Certified bond orders and charges of a seven-site cluster with 11 bonds in the Hubbard model

The seven sites have one orbital each, and the 11 bonds are 1–2–3–4–5–6, 1–4, 1–6, 2–4, 2–5, 2–6 and 4–7. The Hamiltonian is H = −t Σ hᵢⱼ + U Σ nᵢ↑nᵢ↓, where hᵢⱼ = Σσ (c†ᵢσ cⱼσ + h.c.) hops along a bond. Here t = −1 and U = 6, so energies are in units of |t|.

Consider the lowest state of this finite lattice model with six electrons and total spin S = Sᶻ = 0, or the equal mixture if there are several. We bound its expectation values of 12 local operators X, such as h₁₄, n₇, n₁↑n₁↓ and S₄·S₇. A bond's order is ⟨hᵢⱼ⟩/2.

Bounds are rounded outwards (lower ones down, upper ones up, after a tiny safety margin that can shift even round values). Ratios and percentages come from the printed numbers.

The one-electron levels are −2.306, −1.519, −0.860, 0, 0.205, 0.905 and 3.574, so six free electrons close a shell below a gap of 0.860. Site by site, the frontier orbitals are (0.29, −0.11, −0.35, 0.41, 0.29, −0.55, −0.48) at −0.860 and (0.71, 0, 0, 0, −0.71, 0, 0) at 0. A Lanczos vector of spin 0 over 1225 determinants shows that the lowest singlet has ⟨H⟩ ≤ −4.9407, against −4.1334 for the best determinant found, a correlation energy of 0.8073. So that singlet's ⟨X⟩ lies between the least and greatest values over all moments that obey its ceiling on ⟨H⟩, make ⟨A†B⟩ a positive semidefinite matrix, and have ⟨A†Z⟩ = 0 for Z = Σnᵢ − 6 and the total Sᶻ and S⁺. They are also invariant under spin rotations and the symmetry (1↔5). A and B run over 1, cᵢσ, nᵢ, nᵢ↑nᵢ↓, cᵢ↑cᵢ↓ and the spins Sᵢ and the families below, together with adjoints, spin-rotated images and i ↔ j.

level | added | moments | ⟨H⟩ ≥ | room under the ceiling | room/correlation energy | seconds for all X
1 | nᵢ↓cᵢ↑ on the 7 sites | 170 | −6.1634 | 1.2227 | 151% | 1.3
2 | Sᶻᵢcⱼ↑ + S⁻ᵢcⱼ↓ on the 11 bonds; Sᶻᵢcₖ↑ + S⁻ᵢcₖ↓ on the 9 pairs i, k two bonds apart | 713 | −5.2136 | 0.2729 | 34% | 12
3 | nᵢcⱼ↑ on the 11 bonds; S⁺ᵢcⱼ↓ on the 11 bonds; Sᵢ×Sⱼ on the 11 bonds; c†ᵢσ cⱼσ′ and cᵢσ cⱼσ′ on the 11 bonds | 1273 | −5.1600 | 0.2193 | 27% | 63
4 | stationarity conditions, ⟨[H, A†B]⟩ = 0, true of any eigenstate, for A and B of the form cᵢ↑ or nᵢ↓cᵢ↑ | 1297 | −5.1556 | 0.2149 | 27% | 68

Each end of each interval on ⟨X⟩ has its own verified certificate.

X | free electrons | level 1 | level 2 | level 3 | level 4 | symmetry-averaged trial state
h₁₂ | −0.700 | [−1.22, 0.38] | [−0.87, −0.07] | [−0.831, −0.125] | [−0.744, −0.196] | −0.560
h₁₄ | −0.430 | [−1.21, 0.38] | [−0.87, −0.07] | [−0.828, −0.121] | [−0.755, −0.192] | −0.397
h₁₆ | −1.068 | [−1.35, 0.17] | [−1.03, −0.23] | [−0.983, −0.269] | [−0.905, −0.325] | −0.614
h₂₃ | −1.122 | [−1.79, 0.76] | [−1.37, −0.13] | [−1.300, −0.229] | [−1.115, −0.326] | −0.830
h₄₇ | −1.504 | [−1.83, 0.55] | [−1.51, −0.31] | [−1.462, −0.392] | [−1.148, −0.496] | −1.059
h₁₄ − h₄₇ | 1.074 | [−1.31, 1.81] | [−0.36, 1.26] | [−0.270, 1.179] | [−0.150, 0.921] | 0.662
n₁ | 0.591 | [0.46, 1.15] | [0.64, 0.99] | [0.665, 0.971] | [0.699, 0.939] | 0.783
n₇ | 0.629 | [0.10, 1.26] | [0.61, 1.09] | [0.654, 1.069] | [0.721, 1.002] | 0.935
n₁↑n₁↓ | 0.087 | [−0.001, 0.169] | [−0.001, 0.080] | [0.000, 0.073] | [0.006, 0.056] | 0.015
n₂↑n₂↓ | 0.422 | [−0.01, 0.37] | [−0.01, 0.21] | [0.000, 0.187] | [0.010, 0.134] | 0.080
S₂·S₄ | −0.042 | [−0.72, 0.72] | [−0.32, 0.18] | [−0.247, 0.161] | [−0.230, 0.155] | 0.041
S₄·S₇ | −0.212 | [−0.75, 0.75] | [−0.66, 0.06] | [−0.634, −0.016] | [−0.594, −0.029] | −0.504

Level 2 proves that the interaction lowers ⟨n₁↑n₁↓⟩. No level proves that ⟨h₁₄⟩ > ⟨h₄₇⟩ or that the interaction lowers ⟨S₄·S₇⟩, as in the trial state. Subtracting level 4's intervals of h₁₄ and h₄₇ would give [−0.259, 0.956], 1.13 times as wide as bounding the difference itself. Stationarity narrows the intervals by 6% for S₂·S₄ up to 39% for h₄₇.

A worse trial state raises the ceiling. At level 3 the interval for h₄₇ then grows like this:

ceiling raised by | room | interval | width/√room
0 | 0.2193 | [−1.462, −0.392] | 2.3
0.2 | 0.4193 | [−1.608, −0.135] | 2.3
0.7 | 0.9193 | [−1.812, 0.328] | 2.2
3 | 3.2193 | [−2.001, 1.487] | 1.9

From the first row to the third, the width goes as the room to the power 0.48, near the ½ expected if the least energy at fixed ⟨X⟩ is quadratic in ⟨X⟩.